The monomer–dimer gas on a two-dimensional net with coordination 2, 3, 4, 5 and 6

The infinite net has sites A to E in each cell (r₁,r₂). The bonds are A–B, A–E(0,−1), B–B(1,0), B–C, C–D, C–D(1,0), D–D(1,0), D–E, D–E(−1,0), E–E(1,0) and their translates, where a bare letter means cell 0. Dimers cover bonds, no two sharing a site, with activity z = 1. Bound the pressure p = lim (ln Z)/N per site.

Bounds are rounded outwards (lower ones down, upper ones up). Gaps and percentages come from the printed numbers.

By Heilmann–Lieb the matching polynomial's roots are real, with squares x ≤ 4(6 − 1) = 20. So p is the mean of g(x) = ½ ln(1 + x), whose derivatives alternate in sign. By Godsil, ⟨xᵏ⟩ counts closed walks of length 2k on the tree of self-avoiding paths.

From A, the paths of 1, 2, … steps number 2, 7, 26, 82, 260, and the closed walks of 2, 4, … steps 2, 2² + 3 + 4 = 11, 2³ + 2×2×7 + 3² + 4² + 26 = 87, then 822 and 8623.
From B, the paths of 1, 2, … steps number 4, 9, 26, 96, 326, and the closed walks of 2, 4, … steps 4, 4² + 1 + 2×3 + 2 = 25, 4³ + 2×4×9 + 1² + 2×3² + 2² + 26 = 185, then 1534 and 13969.
From C, the paths of 1, 2, … steps number 3, 13, 45, 134, 400, and the closed walks of 2, 4, … steps 3, 3² + 3 + 2×5 = 22, 3³ + 2×3×13 + 3² + 2×5² + 45 = 209, then 2231 and 25386.
From D, the paths of 1, 2, … steps number 6, 22, 68, 200, 566, and the closed walks of 2, 4, … steps 6, 6² + 2×2 + 2×5 + 2×4 = 58, 6³ + 2×6×22 + 2×2² + 2×5² + 2×4² + 68 = 638, then 7438 and 89570.
From E, the paths of 1, 2, … steps number 5, 19, 63, 190, 548, and the closed walks of 2, 4, … steps 5, 5² + 1 + 2×5 + 2×4 = 44, 5³ + 2×5×19 + 1² + 2×5² + 2×4² + 63 = 461, then 5231 and 61992.
With three rings of 3 bonds per cell, the mean first departs from that on the tree of all non-reversing paths at k = 3: 1598/5 − 6×3/5 = 316.

For k = 0, 1, …, the moments mₖ = ⟨xᵏ⟩ begin 1, 4, 32, 316, 17256/5, 39908, 2390392/5, 5861510. The means of (20 − x)xᵏ begin 16, 48, 324, 14344/5, 29116, 1600408/5.

A Gauss, Radau or Lobatto rule replaces the spectrum by a few weighted nodes with the same moments up to order K, fixing none, one or both ends of x's range as nodes. The others are the roots of a polynomial that is orthogonal under the weight which vanishes at those ends. The rule integrates a Hermite interpolant of g, whose remainder has one sign, so rules with a node at 0 give lower bounds and the others upper bounds.
K = 1: Lobatto gives (4/5) g(0) + (1/5) g(20), so p ≥ 0.304.
   Gauss gives g(4), so p ≤ 0.805.
K = 2: Radau gives (1/2) g(0) + (1/2) g(8), so p ≥ 0.549.
   Radau gives (16/17) g(3) + (1/17) g(20) ≈ 0.652 + 0.090, so p ≤ 0.742.
K = 3: Lobatto gives (4/9) g(0) + (256/477) g(27/4) + (1/53) g(20) ≈ 0 + 0.549 + 0.029, so p ≥ 0.578.
   Gauss, from the roots of 4x² − 47x + 60, gives 0.7122 g((47 − √1249)/8) + 0.2878 g((47 + √1249)/8) ≈ 0.320 + 0.349, so p ≤ 0.669.
K = 4: Radau, from the roots of 75x² − 1154x + 3307, gives 0.3299 g(0) + 0.4837 g(3.808) + 0.18637 g(11.578) ≈ 0 + 0.3798 + 0.2359, so p ≥ 0.615.
   Radau, from the roots of 900x² − 9484x + 10227, gives 0.6646 g(1.219) + 0.32931 g(9.318) + 0.0060427 g(20) ≈ 0.2649 + 0.3843 + 0.0092, so p ≤ 0.659.
K = 5: Lobatto, from the roots of 51135x² − 731370x + 1880579, gives 0.3071 g(0) + 0.4746 g(3.361) + 0.2165 g(10.94) + 0.001798 g(20) ≈ 0 + 0.349 + 0.268 + 0.003, so p ≥ 0.620.
   Gauss, from the roots of 5455x³ − 102410x² + 457619x − 277136, gives 0.5249 g(0.7159) + 0.3399 g(5.780) + 0.1352 g(12.28) ≈ 0.142 + 0.325 + 0.175, so p ≤ 0.642.
K = 6: Radau, from the roots of 173210x³ − 3797395x² + 22925820x − 32857943, gives 0.2416 g(0) + 0.4012 g(2.085) + 0.2484 g(7.200) + 0.1088 g(12.64) ≈ 0 + 0.226 + 0.261 + 0.142, so p ≥ 0.629.
   Radau, from the roots of 14439055x³ − 257978210x² + 1073299035x − 584760914, gives 0.4999 g(0.6396) + 0.34567 g(5.3152) + 0.15391 g(11.912) + 0.0004781 g(20) ≈ 0.1236 + 0.3185 + 0.1969 + 0.0007, so p ≤ 0.640.

Gaps are relative to the last row's midpoint, p ≈ 0.634, and some odd K are skipped.
K | p ≥ | p ≤ | gap/p
6 | 0.629 | 0.640 | 1.7%
7 | 0.6305 | 0.6359 | 0.85%
8 | 0.6325 | 0.6353 | 0.44%
10 | 0.63337 | 0.63415 | 0.12%
12 | 0.63359 | 0.63383 | 0.038%
14 | 0.633664 | 0.633731 | 0.011%
These rules and 14 exact moments took 2 s. The Mayer series begins 2 − 8 + 158/3 − 2157/5 ≈ −384.7, with growing terms. Over a range of z, K = 8 gives:
z | p ≥ | p ≤
1/4 | 0.289668 | 0.289698
1/2 | 0.44178 | 0.44218
1 | 0.6325 | 0.6353
2 | 0.855 | 0.868
4 | 1.102 | 1.135
10 | 1.450 | 1.531

The covered share of the sites is ρ = ⟨zx/(1 + zx)⟩. Its derivatives in x alternate too, and the rules without the top node are Padé approximants. These are the first few.
ρ ≤ 4z/(1 + 4z) = 0.8000
ρ ≥ 4z/(1 + 8z) ≥ 0.4444
ρ ≤ (16z + 60z²)/(4 + 47z + 60z²) ≤ 0.6847
ρ ≥ (300z + 2216z²)/(75 + 1154z + 3307z²) ≥ 0.5546
ρ ≤ (21820z + 235080z² + 277136z³)/(5455 + 102410z + 457619z² + 277136z³) ≤ 0.6338
K = 14 gives 0.60658 ≤ ρ ≤ 0.60712. The Bethe approximation, which ignores rings, gives p ≈ 0.6349, and that lies 0.18% of p above the upper bound.